Bounds on ground-state correlations in the spinless t–V model on a chain with four-rings, pentagons and four sites per cell at n = 1/4

Spinless fermions move on an infinite one-dimensional lattice with sites A, B, C and D in each cell. Each cell's bonds, with the far end's cell offset in brackets, are of five types:
  α: A–B
  β: A–C, B–D
  γ: C–D
  δ: A–D(1), C–B(1)
  ζ: D–C(1)
Coordination numbers are 3 for A and B, and 4 for C and D.

  H = Σ_bonds [−t T_ij + V n_i n_j],

with T_ij = c†_i c_j + h.c. and n_i = c†_i c_i. Here t = 1 and V = 6. There are n = 1/4 fermions per site, or 1 per cell, and e is the ground-state energy per site. What can be proved about ⟨n(D0) n(C1)⟩ and ⟨n(A0)⟩ and about other local means, in any ground state averaged over the translations and point symmetries of H? Sites are named by position, so B1 is site B of cell 1.

Bounds and proved ranges are rounded outwards (lower ends down, upper ends up). Percentages and ratios come from the printed numbers.

The state's expectation values (moments) have the given density, and obey four more kinds of constraint. Minimizing and maximizing a mean over all symmetric moments that do so is a semidefinite program, whose dual certifies the range.

Positivity: ⟨O†O⟩ ≥ 0 for every O on one bond, and for all linear combinations of the following. Operators are taken from windows: those of radius 0 to 3, counted in bonds, around the sites C0 D0 hold 2, 8, 14 and 20 sites. The largest supplies c_i. That of radius 1 supplies n_i; c†_i c_j; c_i c_j; ñ_i c_j; ñ_i c_l. Here a pair i, j is a bond; l is two bonds from i; ñ_i = n_i − ½. Adjoints are included. Positivity is also imposed for all O on the sites A0 B0 D0 C1 D1. These involve 651 moments and give e ≥ −0.5077.

Energy: a ground state lies below every trial state. Uncorrelated sites, filled at random, have energy 0.65625. A Hartree–Fock state (densities that differ by up to 0.36 on equivalent sites) gives e ≤ −0.3824. Matrix-product states of bond dimension 16, 40 and 100 give e ≤ −0.4425, −0.4446 and −0.4448. So the moments' energy is held below −0.4448.

Stationarity: ⟨[H, O]⟩ = 0 for every number-conserving O. A search among O of low degree gave twelve independent equations with no new moments, raising the bound to −0.5074. Examples follow.
O = c†_i c_j − h.c., with i = C1, j = A1, gives after merging equivalent terms
  −2⟨n(A1)⟩ + 2⟨n(C1)⟩ − ⟨T(A1,B2)⟩ + ⟨T(C1,D2)⟩ − ⟨T(D0,A1)⟩ − 6⟨n(B1) T(A1,C1)⟩ + 6⟨n(D1) T(A1,C1)⟩ + 6⟨n(B2) T(A1,C1)⟩ − 6⟨n(D2) T(A1,C1)⟩ + 6⟨n(D0) T(A1,C1)⟩ = 0.
From the best trial state's unrounded means these terms are about −0.62, 0.38, −0.24, 0.25, −0.03, −0.23, 0.18, 0.19, −0.06 and 0.18, which cancel to two decimals. Without stationarity, the moments found at the lowest and highest ⟨n(D0) n(C1)⟩ make it −0.09 and 0.61.
O = c†_i c_j − h.c., with i = D1, j = A0, gives after merging equivalent terms
  −2⟨n(A0)⟩ + 2⟨n(C0)⟩ − ⟨T(A0,B1)⟩ − ⟨T(A0,C1)⟩ + ⟨T(B0,D1)⟩ + ⟨T(C0,D1)⟩ − ⟨T(A0,C2)⟩ − 6⟨n(B0) T(A0,D1)⟩ − 6⟨n(C0) T(A0,D1)⟩ + 6⟨n(B1) T(A0,D1)⟩ + 6⟨n(C1) T(A0,D1)⟩ + 6⟨n(C2) T(A0,D1)⟩ = 0.
From the best trial state's unrounded means these terms are about −0.622, 0.378, −0.244, −0.008, 0.088, 0.251, −0.076, −0.220, −0.016, 0.152, 0.164 and 0.153, which cancel to three decimals. Without stationarity, the moments found at the lowest and highest ⟨n(D0) n(C1)⟩ make it −0.04 and 0.40.

Stability: the state is a ground state of H − μN for some chemical potential μ, so ⟨O†[H − μN, O]⟩ ≥ 0. This is imposed for linear combinations of one-site operators from the window of radius 1. Since μ is unknown, they have to conserve N. For Hermitian O it is the sum rule ⟨[O, [H, O]]⟩ ≥ 0:
  O = n(D1) gives ⟨T(B1,D1)⟩ + ⟨T(C1,D1)⟩ + ⟨T(D1,C2)⟩ + ⟨T(A0,D1)⟩ ≥ 0.

The table has the proved ranges as constraints are added, and then as some are weakened again.
constraints | ⟨n(D0) n(C1)⟩ | ⟨n(A0)⟩ | seconds
single bonds and energy | 0.0000 to 0.2228 | 0.000 to 0.483 | 0.1
positivity and energy | 0.0000 to 0.0480 | 0.127 to 0.430 | 2
+ stationarity | 0.0000 to 0.0417 | 0.141 to 0.413 | 2
+ stability | 0.0000 to 0.0417 | 0.141 to 0.413 | 2
all four, with the mean-field ceiling −0.3824 | 0.0000 to 0.0748 | 0.093 to 0.451 | 2
no energy ceiling | 0.0000 to 0.4815 | 0.000 to 0.500 | 2
no energy ceiling and no stability | 0.0000 to 0.4889 | 0.000 to 0.500 | 2
For ⟨n(D0) n(C1)⟩, stationarity narrows the range by 13%. With no ceiling it is 12 times as wide. For ⟨n(A0)⟩, stationarity narrows the range by 10%. With no ceiling it is 1.8 times as wide.

With all constraints, the proved ranges are these, beside uncertified values.
mean | bonds apart | proved range | best trial state | mean field
⟨n(A0)⟩ | 0 | 0.141 to 0.413 | 0.311 | 0.419
⟨n(C0)⟩ | 0 | 0.087 to 0.359 | 0.189 | 0.081
⟨T(A0,C0)⟩ | 1 | 0.047 to 0.496 | 0.344 | 0.289
⟨T(D0,C1)⟩ | 1 | −0.122 to 0.515 | 0.128 | 0.041
⟨T(A0,B0)⟩ | 1 | −0.074 to 0.797 | 0.407 | 0.742
⟨T(C0,D0)⟩ | 1 | −0.097 to 0.457 | 0.123 | 0.084
⟨T(C0,B1)⟩ | 1 | 0.041 to 0.486 | 0.331 | 0.233
⟨T(A0,C1)⟩ | 2 | −0.150 to 0.261 | 0.008 | 0.030
⟨T(A0,D0)⟩ | 2 | −0.067 to 0.396 | 0.174 | 0.218
⟨T(A0,B1)⟩ | 2 | −0.197 to 0.505 | 0.244 | 0.069
⟨n(D0) n(C1)⟩ | 1 | 0.0000 to 0.0417 | 0.0060 | 0.0060
⟨n(A0) n(B0)⟩ | 1 | 0.000 to 0.045 | 0.009 | 0.006
⟨n(C0) n(D0)⟩ | 1 | 0.000 to 0.054 | 0.006 | 0.005
⟨n(C0) n(B1)⟩ | 1 | 0.000 to 0.026 | 0.005 | 0.015
⟨n(A0) n(C0)⟩ | 1 | 0.000 to 0.030 | 0.004 | 0.009
⟨n(B0) n(C1)⟩ | 2 | 0.000 to 0.185 | 0.067 | 0.032

The ranges exclude the mean-field value of ⟨n(A0)⟩ and ⟨n(C0)⟩. The energy itself is known to 5.7% of the 1.1011 gained over the uncorrelated sites: −0.5074 ≤ e ≤ −0.4448.